Cutting p-xylylene into fragments: lower bounds in the Hubbard model

The molecule is C₈H₈, with the SMILES C=C1C=CC(=C)C=C1. Its eight carbons, numbered in that order, have one π orbital each, and the eight bonds are 1–2–3–4–5–6, 7–8, 2–8 and 5–7. The Hamiltonian is H = −Σ tᵢⱼhᵢⱼ + U Σ nᵢ↑nᵢ↓, where hᵢⱼ = Σσ (c†ᵢσ cⱼσ + h.c.) hops along a bond. The hopping tᵢⱼ is 0.9 on 2–3, 2–8, 4–5 and 5–7, and 1.1 on the other bonds, with U = 12.

We bound E₀, the lowest energy of this finite lattice model with eight π electrons, using interacting pieces of at most six atoms.

Bounds are rounded outwards (lower ones down, upper ones up). Gaps and percentages come from the printed numbers.

From above, the best determinant found, which breaks spin symmetry with |n↑ − n↓| up to 0.98, gives −1.336 and a Lanczos vector of spin 0 over 4900 determinants gives E₀ ≤ −1.910, with a hopping energy of −3.72. For a lower bound, put xᵢ = nᵢ − 1 and qᵢ = xᵢ²/2. Since Σxᵢ = 0, the on-site terms equal 12Σqᵢ. If H is cut into pieces, E₀ is at least the sum of their lowest eigenvalues, each taken over all electron numbers N and spins S (Anderson's bound).

Start with the stars (an atom and its neighbours). A piece that lies inside a larger one is dropped. Each term is shared equally among those of the six pieces that contain it. Like pieces share a row.

piece | how many | N, S | energy ≥
−1.1h₁₂ − 0.45(h₂₃ + h₂₈) + 12q₁ + 4(q₂ + q₃ + q₈) | 2 | 4, 1 | −0.69097
−0.45h₂₃ − 0.55h₃₄ + 4(q₂ + q₃ + q₄) | 4 | 3, 1/2 | −0.36274

So E₀ ≥ −2×0.69097 − 4×0.36274 = −2.83290. The pieces' ground states disagree: ⟨h₂₃⟩ is 0.35 in {1, 2, 3, 8} but 0.49 in {2, 3, 4} (the symmetry-averaged trial state has 0.24), and ⟨q₂⟩ is 0.014 in {2, 3, 4} but 0.045 in {1, 2, 3, 8} (the trial state has 0.023). Moving a little of a term to the piece where it contributes the higher energy raises the sum.

The next table tunes the shares, then adds a free-electron piece that spans the whole graph (its minimum is −Σ|one-electron levels|), and then lets overlapping pieces trade terms Sᵢ·Sⱼ, xᵢxⱼ and longer hops that cancel in the sum. A linking piece is a bond that those rings miss, with its neighbours if that makes at most six.

pieces | how many | atoms in each | equal | tuned | free piece | trades | gap/hopping energy | seconds
bonds | 8 | 2 | −4.893 | −4.845 | −4.845 | −4.845 | 79% | 0.4
stars | 6 | 3–4 | −2.833 | −2.093 | −2.093 | −2.089 | 4.8% | 0.7
connected triples | 10 | 3 | −3.248 | −2.411 | −2.411 | −2.369 | 12% | 1.2
hexagons with linking pieces | 3 | 4–6 | −2.800 | −2.021 | −2.021 | −1.990 | 2.2% | 4.5
connected sets of four | 12 | 4 | −2.873 | −2.033 | −2.033 | −1.999 | 2.4% | 4.5
bonds with all their neighbours | 6 | 4–5 | −2.604 | −1.972 | −1.972 | −1.963 | 1.4% | 2.5

For the bonds with all their neighbours, the three steps remove 91%, 0% and 1% of the equal shares' gap.

Here is a whole certificate on the bonds with all their neighbours, with the shares from the column “trades” rounded. One piece is left with no terms. Copies are images under the symmetries of H. A piece's slack is its mean in the symmetry-averaged trial state less its bound.

piece | copies | N, S | energy ≥ | slack
−0.55h₁₂ − 0.48h₂₃ − 0.33h₂₈ − 0.42h₃₄ + 6q₁ + 5.96q₂ + 7.57q₃ + 0.05q₄ + 0.02q₈ + 1.23x₁x₃ − 1.23x₁x₈ + 0.46x₂x₃ − 0.72x₂x₄ − 1.31x₂x₈ − 0.69x₃x₄ − 0.06S₁·S₃ + 0.06S₁·S₈ + 0.01(S₂·S₃ + S₂·S₄) + 0.02S₂·S₈ + 0.04S₃·S₄ | 4 | 4, 0 or 6, 0 | −0.469 | 0.011
−0.09(h₂₃ + h₄₅) − 0.26h₃₄ + 0.04(q₂ + q₅) + 4.36(q₃ + q₄) + 0.85(x₂x₃ + x₄x₅) + 0.72(x₂x₄ + x₃x₅) + 1.38x₃x₄ − 0.03(S₂·S₃ + S₄·S₅) − 0.01(S₂·S₄ + S₃·S₅) − 0.08S₃·S₄ | 2 | 4, 0 | −0.045 | 0.005

So E₀ ≥ −4×0.469 − 2×0.045 = −1.966. The slacks of all copies add up to 0.054, which is this certificate's gap up to rounding, and 81% of that lies in the piece on {1, 2, 3, 4, 8} and its images. The best entry in the table of all the cuts gives −1.963 ≤ E₀ ≤ −1.910.